Nine spin-polarized electrons on Haldane's sphere at 2l = 23 with V₁, V₃ and V₅ repulsion

N = 9 spin-polarized electrons share the 24 orbitals of one Landau level on a sphere, a finite shell with l = 23/2. That is one flux quantum below the value 2l = 3 N − 3 of Laughlin's ν = 1/3 state. With n_m the number of pairs of angular momentum 2l − m (m odd), and Haldane's pseudopotentials V_m as coefficients,
H = n₁ + n₃ + n₅.
Bound the ground-state energy E.

Bounds are rounded outwards (lower ones down, upper ones up), and the certificate's constant down. Gaps come from the printed numbers, and the shares of the excess are rounded to sum to 100%.

The 12 numbers n_m ≥ 0 sum to 36. Spread evenly over the pair states they give 16.04, the mean energy of all 1,307,504 states. The occupations 111000000000000111111000 of the L_z orbitals give E ≤ 11.98. An unrestricted determinant (70 ms) gives E ≤ 11.74. The best vector in 30,441 occupation states (2 s) gives E ≤ 10.59. Gaps to the best upper bound are given as shares of the 5.45 gained below that mean.

Minimizing ⟨H⟩ over mean n_m, under conditions that every state obeys, bounds E from below. The rank-k density multipole has the square G_k = 9 + 2 Σ R_k(m) n_m ≥ 0, where the 6j symbol in R_k(m) = 24(−1)^m{23/2 23/2 23−m; 23/2 23/2 k} makes it a polynomial in x = (23 − m)(24 − m)/287.5 − 1: R₁ = x, R₂ = (1725 x² + 6 x − 575)/1144.
The G_k with k ≤ 1 leave the bound at the trivial 0.
With G₁ and G₂ alone, the minimum 4.34 has n₁ ≈ 4.35, n₇ ≈ 25.21 and n₂₃ ≈ 6.45, where R₂ ≈ 0.372, −0.499, 1.000 and G₁ = G₂ = 0. Dually, with rounded multipliers, every V_m ≥ 0.2703 + 0.7333 R₁ + 0.4630 R₂, and Σ R_k n_m ≥ −4.5, so E ≥ 36·0.2703 − 4.5·1.1963 ≥ 4.34.
With G₁, …, G₃ alone, the minimum 4.38 has n₁ ≈ 4.38, n₇ ≈ 25.08, n₂₁ ≈ 2.61 and n₂₃ ≈ 3.92, where R₃ ≈ −0.026, 0.073, −0.877, −1.000 and G₁ = G₂ = G₃ = 0. Dually, again with rounded multipliers, every V_m ≥ 0.2927 + 0.6727 R₁ + 0.5375 R₂ + 0.1575 R₃, so E ≥ 36·0.2927 − 4.5·1.3677 ≥ 4.38.
With G₁, …, G₅ alone, the minimum 4.72 has n₁ ≈ 4.72, n₇ ≈ 23.85, n₁₇ ≈ 1.43 and n₁₉ ≈ 6.00, where R₅ ≈ −0.456, −0.073, 0.289, −0.171 and G₁ = G₂ = G₅ = 0.
With G₁, …, G₆ alone, the minimum 5.93 has n₁ ≈ 5.42, n₃ ≈ 0.508, n₇ ≈ 18.82, n₁₃ ≈ 8.91 and n₂₃ ≈ 2.34, where R₆ ≈ −0.451, 0.348, −0.318, 0.158, 1.000 and G₁ = G₂ = G₅ = G₆ = 0.
Each row gives the bound, and the multipole that its minimum violates most, both from unrounded n_m.
conditions | E ≥ | gap | worst multipole | time
G_k, k ≤ 1 | 0.00 | 194% | G₂ = −24 | <1 ms
G_k, k ≤ 2 | 4.34 | 115% | G₁₅ = −18 | <1 ms
G_k, k ≤ 3 | 4.38 | 114% | G₁₅ = −10 | <1 ms
G_k, k ≤ 4 | 4.38 | 114% | G₁₅ = −10 | <1 ms
G_k, k ≤ 5 | 4.72 | 108% | G₆ = −12 | <1 ms
G_k, k ≤ 6 | 5.93 | 86% | G₁₅ = −3.9 | <1 ms
G_k, k ≤ 8 | 6.16 | 81% | G₁₆ = −8.4 | 1 ms
G_k, k ≤ 10 | 6.18 | 81% | G₁₅ = −6.7 | 2 ms
G_k, k ≤ 12 | 6.18 | 81% | G₁₅ = −6.7 | 3 ms
G_k, k ≤ 16 | 6.37 | 77% | all ≥ 0 | 4 ms

A rounded certificate for the full linear program subtracts
0.471 G₁ + 0.203 G₂ + 0.186 G₅ + 0.172 G₆ + 0.098 G₁₀ + 0.054 G₁₅
from H, leaving the constant −10.6560 and pair energies ≥ 0.4722. So E ≥ 36·0.4722 − 10.6560 ≥ 6.34. The best trial state's excess of 4.25 over that sits, by unrounded values, in n₅ (22%), G₅ (18%), G₆ (17%), G₁₀ (11%), G₂ (11%) and G₁₅ (7%), with the other 14% in smaller terms. The unrounded certificate, which isn't printed, proves the stronger 6.37.

For cubic O, O†O + OO† has no three-body part, so it constrains the n_m too. Its positivity for O = a†a†a† (T1: 30 blocks up to 4×4, 30 ms) gives 6.55 (gap 74%). Adding O = a†a†a (T2: 34 blocks up to 12×12, 0.1 s) gives 8.82 (gap 32%). In all, 8.82 ≤ E ≤ 10.59, with the lower bound from the run with T2, whose own certificate isn't printed.

The mean n_m for m ≤ 19 at each optimum, and the structure factor from all the unrounded n_m (uncertified):
m | x | spread evenly | linear program | + T1, T2 | best trial
1 | 0.76 | 5.87 | 6.37 | 5.78 | 4.93
3 | 0.46 | 5.35 | 0 | 2.40 | 3.27
5 | 0.19 | 4.83 | 0 | 0.65 | 2.38
7 | −0.05 | 4.30 | 14.52 | 9.07 | 7.37
9 | −0.27 | 3.78 | 1.90 | 4.06 | 4.87
11 | −0.46 | 3.26 | 4.10 | 6.13 | 4.46
13 | −0.62 | 2.74 | 6.67 | 3.50 | 3.54
15 | −0.75 | 2.22 | 1.53 | 3.06 | 2.73
17 | −0.85 | 1.70 | 0 | 1.21 | 1.37
19 | −0.93 | 1.17 | 0 | 0.07 | 0.62
G_k/9 for k = 1, …, 12, linear program: 0, 0, 2.09, 1.08, 0, 0, 0.003, 1.94, 0.70, 0, 0.63, 1.91.
+ T1, T2: 0.02, 0.17, 1.99, 0.52, 0.29, 0.28, 0.73, 1.07, 0.68, 0.41, 0.53, 1.23.
Best trial: 0.01, 0.26, 1.51, 0.72, 0.46, 0.48, 0.78, 0.99, 0.65, 0.55, 0.69, 0.97.

With the same H and other fluxes:
2l | E ≥ | E ≤
21 | 10.76 | 12.27
22 | 9.70 | 11.44
23 | 8.82 | 10.59
24 | 8.02 | 9.66
The cusp E(22) + E(24) − 2E(23) lies between −3.46 and 3.46, which leaves its sign open.